Using the spin of an open shell in a 2-RDM bound: 9 electrons in 7 orbitals of the ozonide ion with its O2–O3 bond stretched to 2.75 Å

The ozonide ion (O₃⁻, SMILES [O]O[O-], with its heavy atoms numbered from the left), with its O2–O3 bond stretched from 1.33 to 2.75 Å. It lies in the xy plane. Bond lengths in Å: O1–O2 1.33. We keep 9 electrons in 7 delocalized ROHF/cc-pVDZ orbitals of the doublet, named by their main parts, and freeze the other 16. Filled in the mean field: 1 = s(O2) + σ(O1–O2), 2 = s(O2) − σ(O1–O2), 3 = πz(O1–O2), 4 = p(O2). Half filled: 5 = πz*(O1–O2). Empty: 6 = p(O3), 7 = σ*(O1–O2).

H = Σ h_pq E_pq + ½ Σ (pq|rs)(E_pq E_rs − δ_qr E_ps), where E_pq = a_p†a_q + b_p†b_q, and a and b annihilate up and down electrons. Our bounds are for this finite model, defined by these rounded integrals, with h_pq = h_qp, (pq|rs) = (qp|rs) = (rs|pq) and all others zero. Repulsion integrals under 12 were replaced by their mean field. All energies are in millihartree.
h11 = −5829, h22 = −5006, h33 = −4649, h44 = −4839, h55 = −3945, h66 = −1684, h77 = −4464, h12 = −8, h16 = −28, h17 = 556, h26 = −157, h27 = −354, h35 = 600, h46 = −696
(11|11) = 751, (11|22) = 654, (11|33) = 628, (11|44) = 677, (11|55) = 528, (11|66) = 217, (11|77) = 694, (22|22) = 672, (22|33) = 569, (22|44) = 603, (22|55) = 519, (22|66) = 217, (22|77) = 643, (33|33) = 590, (33|44) = 568, (33|55) = 528, (33|66) = 204, (33|77) = 591, (44|44) = 724, (44|55) = 441, (44|66) = 252, (44|77) = 581, (55|55) = 622, (55|66) = 182, (55|77) = 591, (66|66) = 750, (66|77) = 202, (77|77) = 742
(12|12) = 152, (13|13) = 100, (14|14) = 117, (15|15) = 38, (17|17) = 124, (23|23) = 38, (24|24) = 46, (25|25) = 34, (27|27) = 164, (34|34) = 26, (35|35) = 177, (37|37) = 28, (45|45) = 12, (46|46) = 44, (47|47) = 29, (57|57) = 31
(11|12) = −21, (11|17) = −116, (11|26) = 22, (11|27) = 53, (11|35) = −109, (11|46) = 106, (22|12) = 23, (22|17) = −14, (22|26) = 23, (22|27) = 47, (22|35) = −71, (22|46) = 88, (33|17) = −68, (33|26) = 19, (33|27) = 27, (33|35) = −75, (33|46) = 83, (44|12) = 76, (44|16) = 14, (44|17) = −116, (44|26) = 18, (44|27) = 112, (44|35) = −154, (44|46) = 108, (55|12) = −71, (55|17) = 18, (55|26) = 18, (55|27) = −85, (55|35) = 82, (55|46) = 59, (66|12) = 19, (66|14) = 23, (66|24) = 17, (66|26) = −17, (66|27) = 22, (66|35) = −27, (66|46) = −93, (66|67) = 16, (77|12) = −83, (77|17) = −52, (77|26) = 22, (77|27) = −32, (77|46) = 88, (77|67) = −12
(12|27) = 121, (12|35) = −104, (12|46) = 14, (13|15) = −46, (13|23) = 20, (13|25) = −42, (13|37) = −22, (13|57) = 31, (14|16) = 25, (14|24) = 49, (14|47) = −36, (15|23) = −28, (15|25) = 12, (15|37) = 22, (17|27) = −75, (17|35) = 86, (17|46) = −25, (23|57) = −15, (25|57) = −17, (27|35) = −132, (27|46) = 21, (34|45) = −17, (35|46) = −30

How cheaply can we narrow the window on the energy E of the lowest doublet, and how much comes from its spin alone? The variational 2-RDM (two-electron reduced density matrix) lower bound, or bootstrap, is a semidefinite program. Its unknowns are the one- and two-body moments (expectation values), and it minimizes ⟨H⟩ under conditions that the true state meets. The moments that it finds, the minimizer, need not be those of any state. They can be taken real, and averaged over spin rotations and the changes of orbitals' signs that leave H unchanged. For an open shell, averaging over rotations makes the program smaller but the bound weaker. We start with the sum rules ⟨N⟩ = 9, ⟨E_pq N⟩ = 9⟨E_pq⟩ and ⟨S²⟩ = ¾, and with ⟨O†O⟩ ≥ 0 for every O that removes two electrons (the P condition), adds two (Q) or moves one (G). Our plan from the start is to take the state with Sz = S in place of the average over rotations. In the first step we compare that with some cheap conditions, and then we set a target for the gap. At each later step we try further conditions, going on to larger ones, up to a limit, if none gains much. We shortlist them by their results, and from that list keep the cheapest that meets the target, or else the cheapest that gains at least three quarters as much as the best.

For orbital 1, say, α1 = a1†a1, β1 = b1†b1, α1′ = 1 − α1, n1 = E11, m1 = 2 − n1, S1 is its spin, and z1, s1 and d1 project on zero, single and double occupation. A configuration lists the number of electrons in each orbital. The upper bound comes from a trial state, here the lowest doublet eigenvector, at −24311.89. Its main configurations, with their weights rounded down, are 2222100 93.9%, 2112201 1.9%, 2221110 0.99%, 2022102 0.71%, 2212200 0.50%, 2211210 0.47%. Numbers are computed in floating point unless they are called proved. Proved bounds are rounded outwards. Unproved energies and gains can be off by 1 in their last digit, as we round them so that they add up. Working uses the printed numbers, an expectation value given without working uses the unrounded moments, and a 0 may be a small number rounded.

Step 1. P, Q and G give −24321.90, which leaves a gap of 10.01. We show a few of the moments, rounded, in units of 10⁻⁴. We mostly pick ones that differ a lot from the trial state's, or that a test below depends on.
moment | meaning | trial state | minimizer
d7 | σ*(O1–O2) doubly occupied | 123 | 187
n6 | electrons in p(O3) | 230 | 661
m2n7 | holes in orbital 2 times electrons in σ*(O1–O2) | 560 | 707
n6n7 | electrons in p(O3) times electrons in σ*(O1–O2) | 29 | 570
S2·S7 | spin correlation of orbital 2 and σ*(O1–O2) | −148 | −165
E53 | an electron from πz(O1–O2) to πz*(O1–O2) | 620 | 572
E72E53 | electrons from orbital 2 to σ*(O1–O2) and from πz(O1–O2) to πz*(O1–O2) | 1915 | 2203
Against the trial state, the minimizer changes the terms of H that move no electrons by +21.2. Among the others, it saves most on moving an electron from πz(O1–O2) to πz*(O1–O2) (−8.4), then two electrons from orbital 2 and πz(O1–O2) to πz*(O1–O2) and σ*(O1–O2) (−7.6), then a pair from πz(O1–O2) to πz*(O1–O2) (−4.0).

To find the numbered tests, we scan thousands of simple inequalities and equations at the minimizer, and pick a few that it breaks, favouring short ones with a large estimated gain.

(1) W = 5 S2·S7 − 3 S3·S7 vanishes unless σ*(O1–O2) has an unpaired electron. If only orbital 2 has one too, W ≥ −15/4, and if only 3 has, W ≥ −¾. If both have, W is ½ in the quartet and −4 or 3 in the doublets. So W ≥ −4 s7.
⟨4 s7 + 5 S2·S7 − 3 S3·S7⟩ = 4(215) + 5(−165) − 3(42) = −91, which is impossible. The trial state gives 219. Mixing in 91/310 ≈ 29% of the trial state would repair it, so alone it can close at most that much of the gap.

(2) X = α1′ + α2′ + β7 − α7 takes integer values, so X(X − 1) ≥ 0.
⟨½X(X − 1)⟩ = ⟨α7 + α1′α2′ − α1′α7 + α1′β7 − α2′α7 + α2′β7 − α7β7⟩ = 294 + 8 − 57 + 41 − 232 + 122 − 187 = −11, which is impossible. The trial state gives 7.9. So alone it can close at most 11/18.9 ≈ 58% of the gap.

(3) X = m1 + m2 + n6 − n7 takes integer values, so X² ≥ X.
⟨X⟩ = ⟨m1 + m2 + n6 − n7⟩ = 114 + 466 + 661 − 588 = 653
⟨X²⟩ = ⟨m1 + m2 + n6 + n7 + 2 z1 + 2 z2 + 2 d6 + 2 d7 + 2 m1m2 + 2 m1n6 − 2 m1n7 + 2 m2n6 − 2 m2n7 − 2 n6n7⟩ = 114 + 466 + 661 + 588 + 2(26) + 2(90) + 2(55) + 2(187) + 2(54) + 2(103) − 2(195) + 2(328) − 2(707) − 2(570) = 571
⟨½X(X − 1)⟩ = ½(571) − ½(653) = −41, which is impossible. The trial state gives 59. So alone it can close at most 41/100 ≈ 41% of the gap.

Erdahl's T1 condition is ⟨O†O + OO†⟩ ≥ 0 for any sum O of products of three annihilators. The three-body terms cancel. T2 is like T1, but for products of a creator followed by two annihilators. T2′ extends T2 by letting each of its two squares add its own single annihilators, on any of the same orbitals, to O. Braces limit O to some orbitals. Three sets in braces give the orbitals for each of O's three factors. Doublet or quartet limits O to that spin. We can ask that a few orbitals have a positive reduced density matrix, with only the electron numbers and spins that the other orbitals can complete. Its higher moments are new unknowns, shared with any other condition on those orbitals.
A condition's cost is its number of Lagrange multipliers: one for an equation or inequality, and r(r + 1)/2 for each spin block with r rows, which makes 3724 for P, Q and G. Its least eigenvalue is that of its matrix at the current minimizer, in the moments' units, with a row for each distinct product of operators. Its gain is the rise in the bound when we add it and solve again. A density matrix has a row for each allowed state. Higher moments are chosen to make the least eigenvalue as large as possible, even where kept conditions share them.
Instead of averaging over rotations, we can take the member |ψ⟩ of the multiplet with Sz = S. Its up and down moments are then separate unknowns, the sum rules say that N↑ − 5, N↓ − 4 and S₊ = Σ a_p†b_p annihilate it, and each block has one change in Sz instead of one spin.
To search for good orbitals for a type of condition, we estimate the gains of many choices, solve with up to three of the most promising, and list the best. Other candidates may just take the orbitals of a numbered test. In all we solve with 15 conditions, and list 10.
condition | cost | least eigenvalue | gain
(2) alone | 1 | – | 0.10
(1) alone | 1 | – | 0.07
(3) alone | 1 | – | 0.08
density matrix of {1,2,7} | 104 | −1.1 | 0.33
T2′ on {2,5,7} | 606 | −65 | 0.65
quartet T1 | 630 | −14 | 0.11
density matrix of {1,2,6,7} | 847 | −2.0 | 1.78
T1 on {1,2,3,5,7} | 875 | −117 | 3.13
T2′ on {2,3,5,7}†{3,5}{1,2,7} | 2011 | −95 | 1.92
P, Q and G for Sz = S | 10675 | – | 5.30
Taking Sz = S gains most in this table, but we put a low cap on the others' cost. Adding all of T1 instead would gain 4.56 at a cost of 6958. As planned, we take Sz = S from now on, and the gap falls to 4.71. We set a target of 0.5.

Step 2.
moment | meaning | trial state | minimizer
m4n7 | holes in p(O2) times electrons in σ*(O1–O2) | 44 | 199
n6n7 | electrons in p(O3) times electrons in σ*(O1–O2) | 29 | 306
α5 − β5 | spin density of πz*(O1–O2) | 9660 | 9547
α6 − β6 | spin density of p(O3) | 0 | 80
E72E53 | electrons from orbital 2 to σ*(O1–O2) and from πz(O1–O2) to πz*(O1–O2) | 1915 | 2037

(4) X = α1′ + α2′ + β4′ − α7 takes integer values, so X(X − 1) ≥ 0.
⟨½X(X − 1)⟩ = ⟨α7 + α1′α2′ + α1′β4′ − α1′α7 + α2′β4′ − α2′α7 − β4′α7⟩ = 275 + 4 + 6 − 57 + 32 − 210 − 68 = −18, which is impossible. The trial state gives 12.7. So alone it can close at most 18/30.7 ≈ 59% of the gap.

(5) In a doublet, the spins of orbital 2 and σ*(O1–O2) are correlated equally along every axis, since 3 S2z S7z − S2·S7 has spin 2, which can't couple ½ to ½.
⟨3 S2z S7z − S2·S7⟩ = ⟨−½ α2′α7 + ½ β2′α7 + ½ α2′β7 + a2†b7†b2a7 − ½ β2′β7⟩ = −½(210) + ½(113) + ½(106) + 101 − ½(222) = −5.5, which is impossible.

Spin-resolved P, Q and G count only the part of O|ψ⟩ whose spin equals its Sz = M ≥ 0. With O′ = [S₊, O] and O″ = [S₊, O′], its squared norm is ⟨O†O⟩ − ⟨O′†O′⟩/(2M + 2) + ⟨O″†O″⟩/(2(2M + 2)(2M + 3)). The quadrupole sum rules say that all two-body operators of spin 2 have zero expectation in a doublet.
We solve with 14 conditions, and list 10.
condition | cost | least eigenvalue | gain
(4) alone | 1 | – | 0.10
density matrix of {1,2,7} | 218 | – | 0.16
quadrupole sum rules | 231 | – | 0.50
density matrices of {1,2,7}, {2,3,5}, {2,5,7} and {4,6,7} | 872 | – | 0.77
T2′ on {2,7}†{1,7}{3,5} | 1262 | −21 | 0.39
T2 on {1,2,7} | 1422 | −7.7 | 0.13
spin-resolved P | 1456 | −16 | 0.05
spin-resolved Q | 1456 | −20 | 0.11
T2 on {1,2,7}†{2,7}{3,5} | 1488 | −34 | 0.82
spin-resolved G | 6076 | −34 | 0.55
We keep the density matrices of {1,2,7}, {2,3,5}, {2,5,7} and {4,6,7}, and the gap falls to 3.94.

Step 3.
moment | meaning | trial state | minimizer
n6 | electrons in p(O3) | 230 | 385
n6n7 | electrons in p(O3) times electrons in σ*(O1–O2) | 29 | 280
α5 − β5 | spin density of πz*(O1–O2) | 9660 | 9552
α6 − β6 | spin density of p(O3) | 0 | 55
E72E53 | electrons from orbital 2 to σ*(O1–O2) and from πz(O1–O2) to πz*(O1–O2) | 1915 | 2031

(6) In a doublet, the spins of πz(O1–O2) and πz*(O1–O2) are correlated equally along every axis, since 3 S3z S5z − S3·S5 has spin 2, which can't couple ½ to ½.
⟨3 S3z S5z − S3·S5⟩ = ⟨−½ α3′α5 + ½ β3′α5 + ½ α3′β5 + a3†b5†b3a5 − ½ β3′β5⟩ = −½(18) + ½(338) + ½(12) + 0 − ½(368) = −18, which is impossible.

We solve with 23 conditions, and list 12. From a long list like this one we also drop some at random, but never the best of all.
condition | cost | least eigenvalue | gain
quadrupole sum rules | 231 | – | 0.39
T2′ on {4}†{3,5}{4,6} | 440 | −21 | 0.09
density matrices of {2,3,7}, {3,4,5}, {3,5,6} and {4,5,6} | 872 | – | 0.23
T2 on {4,5,6} | 1422 | −19 | 0.09
spin-resolved Q | 1456 | −13 | 0.10
spin-resolved P | 1456 | −7.4 | 0.02
T2 on {1,2,7}†{2,7}{3,5} | 1488 | −18 | 0.34
T2 on {4,6}†{3,5}{2,4,6} | 1488 | −28 | 0.16
T2 on {1,2,4,6,7}†{3,5}{4,6} | 4080 | −40 | 0.45
T2′ on {1,2,4,6,7}†{3,5}{4,6} | 5970 | −40 | 0.46
spin-resolved G | 6076 | −13 | 0.30
T1 on {1,2,3,4,5,7} | 8610 | −29 | 1.07
We keep T1 on {1,2,3,4,5,7}, and the gap falls to 2.87.

Step 4.
moment | meaning | trial state | minimizer
n6 | electrons in p(O3) | 230 | 318
n6n7 | electrons in p(O3) times electrons in σ*(O1–O2) | 29 | 197
α5 − β5 | spin density of πz*(O1–O2) | 9660 | 9591
α6 − β6 | spin density of p(O3) | 0 | 43
E72E53 | electrons from orbital 2 to σ*(O1–O2) and from πz(O1–O2) to πz*(O1–O2) | 1915 | 2023
Against the trial state, the minimizer changes the terms of H that move no electrons by +7.41. Among the others, it saves most on moving two electrons from orbital 2 and πz(O1–O2) to πz*(O1–O2) and σ*(O1–O2) (−2.84), then a pair from orbital 1 to σ*(O1–O2) (−1.33), then a pair from orbital 2 to σ*(O1–O2) (−1.30).

(7) This tests the amplitude for moving a pair from p(O2) to p(O3) with the T2 operators u = b4†a5a6, v = b6†a5a6 and w = b6†a4a5, writing (u,v) for ⟨u†v + vu†⟩.
(u,u) = ⟨β4′α5α6 + β4α5′α6′⟩ = ⟨1 − β4′ − α5 − α6 + β4′α5 + β4′α6 + α5α6⟩ = 10000 − 144 − 9958 − 181 + 123 + 41 + 138 = 19
(v,v) = ⟨α5α6β6′ + α5′α6′β6⟩ = ⟨β6 + α5α6 − α5β6 − α6β6⟩ = 137 + 138 − 126 − 37 = 112
(w,w) = ⟨α4α5β6′ + α4′α5′β6⟩ = ⟨α5 − α4′α5 + α4′β6 − α5β6⟩ = 9958 − 136 + 35 − 126 = 9731
(u,v) = ⟨b6†b4 − b6†b4α5 − b6†b4α6⟩ = −626 − (−632) − 62 = −56
(u,w) = ⟨a6†b6†b4a4⟩ = −543
(v,w) = ⟨−a6†a4α5 + a6†a4β6⟩ = −(−683) + 54 = 737
For O = 20u + 4v + w, (O,O) = 400(19) + 16(112) + 9731 + 160(−56) + 40(−543) + 8(737) = −5661, which is impossible. The trial state gives 2746.

We solve with 15 conditions, and list 12.
condition | cost | least eigenvalue | gain
density matrix of {4,5,6} | 218 | – | 0.05
quadrupole sum rules | 231 | – | 0.15
T2 on {4,5,6} | 1422 | −14 | 0.05
spin-resolved P | 1456 | −0.20 | 0.00
spin-resolved Q | 1456 | −3.7 | 0.05
T2′ on {1,2,4,6,7}†{3,5}{4,6} | 5970 | −19 | 0.15
spin-resolved G | 6076 | −8.5 | 0.14
T2 on {2,4,6}†{5,6}{1,2,3,4,5,6} | 8412 | −18 | 0.07
T2 on {2,4,6,7}†{1,2,4,6,7}{1,2,4,6,7} | 21380 | −32 | 0.22
all of T1 | 23016 | −38 | 0.47
T2′ on {1,2,4,6,7}†{2,4,6,7}{2,3,5,6,7} | 62330 | −47 | 0.68
T2 on {1,2,4,6,7}†{2,3,5}{1,2,3,4,5,6,7} | 63540 | −53 | 0.93
We keep T2 on {1,2,4,6,7}†{2,3,5}{1,2,3,4,5,6,7}, and the gap falls to 1.94.

In one more step we solve with 8 conditions, but the one that we would keep narrows the gap by only 4%. We stop without it.

The bound falls short of the target. All three spin-resolved conditions and the quadrupole sum rules, in place of our additions, would leave 3.78. Leaving out each addition in turn would lose 0.09, 0.36 and 0.93. For comparison, P, Q and G for Sz = S would leave 2.47 with all of T1 at a cost of 23016, or 0.15 with all of T2′ at a cost of 276276.

For the conditions that we kept, the Lagrange multipliers write H as a constant plus terms with nonnegative expectation values (a sum-of-squares certificate, too long to print). Rounding them and the trial state, checking in exact arithmetic and rounding the result outwards proves −24313.84 ≤ E ≤ −24311.89.
Evaluating the certificate in the trial state shows where the remaining gap is, rounded so as to add up: 0.01 in P, 0.14 in Q, 1.33 in G, 0.03 in the density matrices of {1,2,7}, {2,3,5}, {2,5,7} and {4,6,7}, 0.13 in T1 on {1,2,3,4,5,7} and 0.30 in T2 on {1,2,4,6,7}†{2,3,5}{1,2,3,4,5,6,7}.